The mixture A₅B₃ in a one-dimensional trap, with contact forces

Five bosons A of mass 1 and three bosons B of mass 4 move in ℝ, each with p²/2m + ½mx² (ħ = ω = 1). A pair at distance r has V = −0.5δ(r) for AA, V = −0.25δ(r) for AB and V = 0.25δ(r) for BB. E is the ground-state energy.

Bounds, including those on the pairs' levels, are rounded outwards (lower ones down, upper ones up). The gap and percentages come from the printed numbers.

The total mass is 5 + 12 = 17. Post's identity makes H − 1/2 a sum of pair terms ½wp² + ½kr² + V, with k = mm′/17 and w = (m + m′)²/(17mm′). For gδ(r) the lowest level is η√(wk), where 2Γ(¾ − η/2)/Γ(¼ − η/2) = −γ and γ = g/(w³k)^¼.
pair | number | k | w | √(wk) | γ | η | level ≥
AA | 10 | 1/17 | 4/17 | 0.11765 | −3.0052038 | −4.48848 | −0.5281
AB | 15 | 4/17 | 25/68 | 0.2941 | −0.7603 | −0.0818 | −0.0241
BB | 3 | 16/17 | 4/17 | 0.4706 | 0.7513 | 0.8209 | 0.3863
So E ≥ 0.5 − 10 × 0.5281 − 15 × 0.0241 + 3 × 0.3863 = −3.9836.

The internal kinetic energy of A₅ and B₃ can be reshared, since any normalized mix of pᵢ − P/N, pⱼ − P′/N′ and two species' relative momentum is conjugate to r, with P and P′ their total momenta. A share s from N bosons of total mass M gives like pairs w = 4s/M, and n unlike pairs √w = Σ√(s(N − 1)²/Mn) + √((M + M′)²/17MM′n). A gives 0.67 (was 5/17) to AA and 0.33 (was 12/17) to AB; B gives 0.69 (was 5/17) to AB and 0.31 (was 12/17) to BB (20 ms to optimize).
pair | w, rounded down | √(wk) | γ | η | level ≥
AA | 0.67 × 4/5 ≥ 0.53600 | 0.17757 | −1.6207224 | −1.23153 | −0.2187
AB | [√(0.33 × 16/75) + √(0.69 × 1/45) + √(17/900)]² ≥ 0.27730 | 0.2554 | −0.9393 | −0.2724 | −0.0696
BB | 0.31 × 1/3 ≥ 0.10333 | 0.31185 | 1.3927 | 0.98312 | 0.3065
Now E ≥ 0.5 − 10 × 0.2187 − 15 × 0.0696 + 3 × 0.3065 = −1.8115.

From above take exp(−½Σar²), with a = 0.27 for AA, 0.44 for AB and 0.66 for BB. A pair has ⟨r²⟩ = (1/2)R and ⟨δ⟩ = 1/√(πR), where R is its resistance in a network of conductances a. Modes within A have stiffness 5 × 0.27 + 3 × 0.44 = 2.67 and within B have stiffness 5 × 0.44 + 3 × 0.66 = 4.18. Energies are rounded up.
pair | R | (1/4)a(1/m + 1/m′) | (1/4)kR | ⟨V⟩ | all such pairs
AA | 2/2.67 ≈ 0.7491 | 0.1350 | 0.0111 | −0.3259 | −1.7980
AB | (4/5)/2.67 + (2/3)/4.18 + 1/6.600 ≈ 0.61063 | 0.1375 | 0.0360 | −0.1804 | −0.1035
BB | 2/4.18 ≈ 0.4785 | 0.0825 | 0.1126 | 0.2040 | 1.1973
With the centre of mass, E ≤ −0.2042.

So −1.8115 ≤ E ≤ −0.2042. The gap 1.6073 is 24% of the trial state's Σ|⟨V⟩| = 6.58, and resharing closed 57% of Post's. Gaussians of the unrounded widths overshoot the reshared levels by totals of 0.8279 for AA, 0.5809 for AB and 0.1923 for BB, leaving 0.0062 for the trial state's extra kinetic energy and rounding. Attraction wins, as E is below the free 4. Without the trap this state has internal energy −1.693 or less, so some of the atoms bind by themselves.

Changing only AB gives:
V for AB | A's share to AB | Post | reshared | upper
0.25δ(r) | 0.14 | 0.010 | 2.903 | 4.242
−0.125δ(r) | 0.22 | −2.519 | 0.037 | 1.077
−0.5δ(r) | 0.49 | −8.325 | −6.597 | −3.245